Ground-state bootstrap of two planar rotors with cosine coupling

The angles φⱼ have period 2π, and nⱼ = −i ∂/∂φⱼ has no cut-off. H = n₁² + 2n₂² + V, with
  V = 4 cos φ₁ + 4 cos φ₂ − 2 cos(φ₁ − φ₂).
Bound the ground energy E₀ on both sides.

Bounds, including derived ones, are rounded outwards (lower ones down, upper ones up). Gaps and growth factors come from the printed numbers.

The ground state is invariant under (φ₁, φ₂) → (−φ₁, −φ₂). For an angle θ, write i[H, θ] = 2κm with [θ, m] = i, and V′ = i[m, V]. The stationarity of m sin tθ is the recursion 2κt⟨m cos tθ m⟩ = ⟨V′ sin tθ⟩ − ½κt³⟨cos tθ⟩. For instance, at t = 1:
  θ = φ₁: κ = 1, m = n₁, V′ = −4 sin φ₁ + 2 sin(φ₁ − φ₂)
    ⟨m cos θ m⟩ = −1 − 0.25⟨cos φ₁⟩ + 0.5⟨cos φ₂⟩ + ⟨cos 2φ₁⟩ − 0.5⟨cos(2φ₁ − φ₂)⟩
  θ = φ₁ − φ₂: κ = 3, m = (n₁ − 2n₂)/3, V′ = (−4 sin φ₁ + 8 sin φ₂ + 6 sin(φ₁ − φ₂))/3
    ⟨m cos θ m⟩ = (6 − 8⟨cos φ₁⟩ − 4⟨cos φ₂⟩ − 9⟨cos(φ₁ − φ₂)⟩ + 4⟨cos(2φ₁ − φ₂)⟩ + 8⟨cos(φ₁ − 2φ₂)⟩ − 6⟨cos(2φ₁ − 2φ₂)⟩)/36
  θ = φ₂: κ = 2, m = n₂, V′ = −4 sin φ₂ − 2 sin(φ₁ − φ₂)
    ⟨m cos θ m⟩ = −0.5 + 0.25⟨cos φ₁⟩ − 0.25⟨cos φ₂⟩ + 0.5⟨cos 2φ₂⟩ − 0.25⟨cos(φ₁ − 2φ₂)⟩

For a real periodic F, H is the local energy ε = (H exp F)/exp F plus a positive form in the operators ∂ⱼ − ∂ⱼF. Take
  F = −1.3 cos φ₁ − 0.9 cos φ₂ + 0.2 cos(φ₁ − φ₂)
  ∂₁F = 1.3 sin φ₁ − 0.2 sin(φ₁ − φ₂)
  ∂₂F = 0.9 sin φ₂ + 0.2 sin(φ₁ − φ₂)
  ε = −1.715 + 3.06 cos φ₁ + 2.46 cos φ₂ + 0.845 cos 2φ₁ − 1.4 cos(φ₁ − φ₂) + 0.81 cos 2φ₂ − 0.26 cos(2φ₁ − φ₂) − 0.36 cos(φ₁ − 2φ₂) + 0.06 cos(2φ₁ − 2φ₂)
A sum of squares proves ε ≥ −6.56, so E₀ ≥ −6.56. With more harmonics,
  F = −1.71 cos φ₁ − 1.14 cos φ₂ − 0.1 cos 2φ₁ + 0.25 cos(φ₁ − φ₂) − 0.06 cos 2φ₂ + 0.02 cos(φ₁ − 2φ₂)
  ε = −2.8916 + 2.5276 cos φ₁ + 1.8489 cos φ₂ + 1.06205 cos 2φ₁ + 0.11 cos(φ₁ + φ₂) − 1.1588 cos(φ₁ − φ₂) + 0.8538 cos 2φ₂ + 0.342 cos 3φ₁ − 0.4275 cos(2φ₁ − φ₂) + 0.004 cos(φ₁ + 2φ₂) − 0.39 cos(φ₁ − 2φ₂) + 0.2736 cos 3φ₂ + 0.02 cos 4φ₁ − 0.05 cos(3φ₁ − φ₂) + 0.05955 cos(2φ₁ − 2φ₂) − 0.1512 cos(φ₁ − 3φ₂) + 0.0144 cos 4φ₂ − 0.004 cos(3φ₁ − 2φ₂) + 0.025 cos(2φ₁ − 3φ₂) − 0.0096 cos(φ₁ − 4φ₂) + 0.0018 cos(2φ₁ − 4φ₂)
Now ε ≥ −6.33, so E₀ ≥ −6.33.

At level L, an operator O combines products of up to L of V's exponentials, and of up to L − 1 with one nⱼ. Every state has ⟨O†O⟩ ≥ 0, and the ground state is stationary and has ⟨O†[H, O]⟩ ≥ 0 too. The least and greatest ⟨H⟩ that they allow bound E₀, by exactly checked semidefinite duals. The gap is from the lower bound to the best trial energy, relative to the zero-point energy, E₀ − min V ≈ 3.88.

L | operators | lower, from ⟨O†O⟩ alone | lower | upper | gap | seconds
1 | 9 | −6.47 | −6.41 | none | 0.075 | 0.06
2 | 33 | −6.144 | −6.1248 | −5.33 | 0.0012 | 0.3
3 | 75 | −6.1243 | −6.120041 | −6.067 | 2.2×10⁻⁵ | 4
4 | 135 | −6.1212 | −6.1199574 | −6.098 | 7.5×10⁻⁷ | 33

Trial states give E₀ ≤ −6.078 (a product state) and E₀ ≤ −6.1199545 (all |nⱼ| ≤ 15). With constraints left out at level 2:

restriction | lower | distance from the best trial energy grows by
no exponential multiplies an nⱼ | −6.185 | ×13
only multiples of one term's angle | −6.1258 | ×1.2
no new operator uses φ₁ | −6.136 | ×3.3
no new operator uses φ₁ − φ₂ | −6.1264 | ×1.3
no new operator uses φ₂ | −6.139 | ×3.9

The constraints bound other means too. The last two columns are uncertified.

mean of | certified at level 2, with ⟨H⟩ ≤ the trial energy | an optimum of ⟨O†O⟩ ≥ 0 at level 1 | product state
cos(φ₁ − φ₂) | [0.7031, 0.7081] | 0.71 | 0.67
cos φ₁ | [−0.8457, −0.8433] | −0.85 | −0.85
cos φ₂ | [−0.7870, −0.7813] | −0.79 | −0.79
n₁² | [0.7541, 0.7626] | 0.64 | 0.77
n₁n₂ | [−0.0980, −0.0944] | −0.080 | 0 within 10⁻⁴
n₂² | [0.516, 0.533] | 0.42 | 0.52

O = −sin φ₁ − 0.2 sin φ₂ has zero mean, ⟨O[H, O]⟩ ≤ 0.813 and ⟨O²⟩ ≥ 0.271, so E₁ − E₀ ≤ 3.000 (diagonalization gives 2.823). The harmonic approximation min V + ½Σω, with min V ≈ −10 and ω ≈ 3.12, 5.12, gives −5.88, which is provably too high.